Casimir inequalities for a spin-(½, 1, ½, ½) Heisenberg strip with four sites, three hexagons and three octagons per cell

Each cell n ∈ ℤ has spins aₙ, bₙ, cₙ and dₙ of lengths ½, 1, ½ and ½ (ħ = 1), and

H = Σₙ [aₙ·bₙ + bₙ·cₙ + bₙ·dₙ + aₙ·aₙ₊₁ + cₙ·cₙ₊₁ + dₙ·dₙ₊₁].

Bound the ground-state energy per cell, e, in exact rationals by adding angular momenta.

Bounds and percentage ranges are rounded outwards (lower ends down, upper ends up), but a fraction's decimal after ≈ is rounded to the nearest. The gap and percentages come from the printed bounds.

Averaged over n, let x = ⟨aₙ·bₙ + bₙ·cₙ + bₙ·dₙ⟩/3 and y = ⟨aₙ·aₙ₊₁ + cₙ·cₙ₊₁ + dₙ·dₙ₊₁⟩/3, so that e = 3x + 3y. A block here is two groups of spins, with one coupling inside each and one between them. The pairs in a group of total length A add up to [A(A + 1) − Σs(s + 1)]/2, and groups of lengths A ≥ B have a scalar product in [−B(A + 1), AB]. A block's lowest level, averaged over its images under the lattice's symmetries, is a linear inequality on the means, and a linear program combines these.

Single bonds give x ≥ −1 and y ≥ −3/4, so e ≥ −3 − 9/4 = −21/4 = −5.25.

Blocks of three spins:
- a₁·(b₁ + a₂) ≥ −½×(3/2 + 1), so x + y ≥ −5/4 (the last optimum had −7/4).
Then e = 3(x + y) ≥ −15/4 = −3.75. An optimal point is x = −1, y = −1/4.

Blocks of four spins:
- b₁·(a₁ + c₁ + d₁) ≥ −1×(3/2 + 1), so x ≥ −5/6 (was −1).
- a₂·(a₁ + b₂ + a₃) ≥ −½×(2 + 1), so x + 2y ≥ −3/2.
Then e = (3/2)x + (3/2)(x + 2y) ≥ −5/4 − 9/4 = −7/2 = −3.5. An optimal point is x = −5/6, y = −1/3. Such blocks of five or six gain nothing in x and y alone.

All two-group blocks of up to six among nine consecutive spins (ordered a₁, b₁, c₁, d₁, a₂, …), with 10 unknowns, stay at −7/2.

From above, take products of blocks in which two groups at full length are coupled to their least total spin. The projection theorem gives the moments, and a bond between blocks has their product. Periods of 1 and 2 cells were searched.
- Single spins, repeated every two cells: point a₁, c₁, d₁, b₂ up and b₁, a₂, c₂, d₂ down. Then x = −1/2 and y = −1/4, so e ≤ −9/4 = −2.25.
- Pairs: nothing lower was found.
- Up to five spins, repeated every two cells: couple a₁ + c₁ + d₁ (spin 3/2) with b₁ to total spin ½, pointing up, so that, for example, ⟨a₁·b₁⟩ = −5/6, ⟨aᶻ₁⟩ = 5/18 and ⟨bᶻ₁⟩ = −1/3; likewise a₂ + c₂ + d₂ with b₂, pointing down. Then x = −5/6 and y = −25/324, so e ≤ −295/108 ≈ −2.7315.

Numerically, locally translation-invariant density matrices on 10 spins certify e ≥ −3.338 (1 s for the best cluster tried), and a matrix-product state of bond dimension 32 certifies e ≤ −3.143 (2 s). The gap between the rational bounds −7/2 and −295/108 is 0.769, about 24% of |e| ≈ 3.143. By the numerical bounds, the rational lower bound's own error is 21 to 47% of that gap.

The matrix-product state has x = −0.766 and y = −0.282 (uncertified). Its excess over −7/2, which includes its own error, is the sum of each inequality's slack times its multiplier:

inequality | slack | multiplier | product
x ≥ −5/6 | 0.067 | 3/2 | 0.101
x + 2y ≥ −3/2 | 0.170 | 3/2 | 0.255

These products, from the rounded means, add up to 0.356.

With coupling J on the y bonds, e = 3x + 3Jy. Other blocks then matter too:
- a₂·(a₁ + a₃) ≥ −½×(1 + 1), so y ≥ −1/2.

J | optimal x, y | e ≥
0 to 2 | −5/6, −1/3 | −5/2 − J
2 to 4 | −1/2, −1/2 | −3/2 − (3/2)J